A one-dimensional cluster A₂BC with contact forces

The real line holds two bosons A of mass 3, one particle B of mass 1 and one particle C of mass 5. H = Σpᵢ²/2mᵢ + Σgᵢⱼδ(xᵢ − xⱼ) over six pairs (ħ = 1), where g(AA) = −1, g(AB) = −3, g(AC) = −3 and g(BC) = 0. Is A₂BC stable, and where is the bottom E of its spectrum?

Decimal bounds, including those on the margin of stability, are rounded outwards (lower ones down, upper ones up). Percentages come from the printed bounds.

A pair of reduced mass μ has the cusp exp(−κ|x|), with κ = −μg: κ(AA) = 1 × 3/2 = 3/2, κ(AB) = 3 × 3/4 = 9/4, κ(AC) = 3 × 15/8 = 45/8 and κ(BC) = 0 × 5/6 = 0. So A₂ is bound at −½ × 3/2 × 1 = −3/4, AB is bound at −½ × 9/4 × 3 = −27/8 and AC is bound at −½ × 45/8 × 3 = −135/16.

Hall–Post: the internal kinetic energy is the sum of the pairs' relative ones with weights (mᵢ + mⱼ)/12, and each weight divides that pair's energy. That gives E ≥ −(3/4)/(1/2) − 2 × (27/8)/(1/3) − 2 × (135/16)/(2/3) = −753/16 = −47.0625.

Barta: E is at least the least Hψ/ψ of any positive ψ. The product ψ of the six cusps cancels every δ, and decays in each gap at the rate a = Σκ of the pairs spanning it. With vᵢ = −∂ᵢ ln ψ/mᵢ, the six orderings up to reflection have
ordering | a | v | Hψ/ψ = −Σ½mv² | probability
AABC | 75/8, 63/4, 45/4 | −25/8, −17/8, 9/2, 9/4 | −1875/128 − 867/128 − 81/8 − 405/32 = −2829/64 | 0.0671
AACB | 75/8, 63/4, 9/2 | −25/8, −17/8, 9/4, 9/2 | −1875/128 − 867/128 − 405/32 − 81/8 = −2829/64 | 0.1678
ABAC | 75/8, 75/8, 45/4 | −25/8, 0, −5/8, 9/4 | −1875/128 − 75/128 − 405/32 = −1785/64 | 0.1128
ABCA | 75/8, 75/8, 75/8 | −25/8, 0, 0, 25/8 | −1875/128 − 1875/128 = −1875/64 | 0.1353
ACAB | 75/8, 75/8, 9/2 | −25/8, 0, 13/8, 9/2 | −1875/128 − 507/128 − 81/8 = −1839/64 | 0.2820
BAAC | 9/2, 75/8, 45/4 | −9/2, −13/8, −5/8, 9/4 | −81/8 − 507/128 − 75/128 − 405/32 = −1749/64 | 0.2350
The least value, in AABC and AACB, proves E ≥ −2829/64 ≥ −44.2032. The probabilities go as 1/Πa, and averaging with their unrounded values gives E ≤ −136275/4256 ≤ −32.0195.

The v need not be a gradient. Squaring ∂ᵢ + mᵢvᵢ proves E ≥ −max Σ½mv² whenever the separation speeds of two neighbours, before and after their exchange, add up to at least −2g: 2 for AA, 6 for AB, 6 for AC and 0 for BC. The optimum rounds to this, with v reversed and negated in mirror images.
ordering | v | Σ½mv²
AABC | −2.75, −1.75, 3.8, 1.94 | 32.5665
AACB | −2.74, −1.74, 1.94, 3.8 | 32.4318
ABAC | −3.41, −0.79, −0.34, 2.41 | 32.44785
ABCA | −3.32, 0.02, 0.02, 3.27 | 32.57415
ACAB | −3.16, −0.27, 2.05, 4.71 | 32.55645
BAAC | −5.06, −1.68, −0.68, 2.43 | 32.49125
In ACAB, for instance, AC has 2.89 + 3.11 = 6 with CAAB, CA has 2.32 + 3.68 = 6 with AACB and AB has 2.66 + 3.34 = 6 with ACBA. Hence E ≥ −32.57415.

For an upper bound, let the rate in a gap depend freely on the two groups that it separates: a = 9.4 for A–ABC, 4.6 for B–A₂C, 11.5 for C–A₂B, 14.9 for A₂–BC and 10 for AB–AC.
ordering | probability | v | Σ½mv² | contacts Σga
AABC | 0.0736 | −47/15, −11/6, 3.4, 2.3 | 38.77 | −9.4 − 44.7 = −54.1
AACB | 0.1841 | −47/15, −11/6, 2.06, 4.6 | 40.96 | −9.4 − 44.7 = −54.1
ABAC | 0.1097 | −47/15, −0.6, −0.5, 2.3 | 28.51 | −28.2 − 30 − 34.5 = −92.7
ABCA | 0.1342 | −47/15, −0.6, 0.12, 47/15 | 29.67 | −28.2 − 28.2 = −56.4
ACAB | 0.2742 | −47/15, −0.12, 1.8, 4.6 | 30.20 | −28.2 − 30 − 13.8 = −72
BAAC | 0.2242 | −4.6, −1.8, −0.5, 2.3 | 29.04 | −13.8 − 10 − 34.5 = −58.3
The unrounded entries give E ≤ −32.1986, and sums of 3, 8 and 24 such functions, with identical particles told apart and then symmetrized, give −32.2484, −32.3132 and −32.3313 (1.1 s).

Against E ≤ −32.3313, relative gaps are 46% for Hall–Post, 37% for Barta and 0.55% for the unrounded v, whose bound is −32.5082 (10 ms). Uncertified, the optimum's multipliers (and the trial state) give probability 0.266 (0.275) to ACAB, 0.208 (0.215) to BAAC and 0.214 (0.198) to AACB, the trial state's three likeliest orderings, while ⟨δ⟩ is 4.55 (4.63) for AA, 3.43 (3.39) for AB, 6.64 (6.61) for AC and 2.88 (2.95) for BC.

The same bound on the fragments gives thresholds of at least −21.0043 for B + A₂C, at least −12.2277 for A + ABC, −189/16 for AB + AC, at least −10.0834 for C + A₂B and −3/4 for A₂ + BC. So A₂BC is stable, by at least 11.3270, or about 35% of |E|.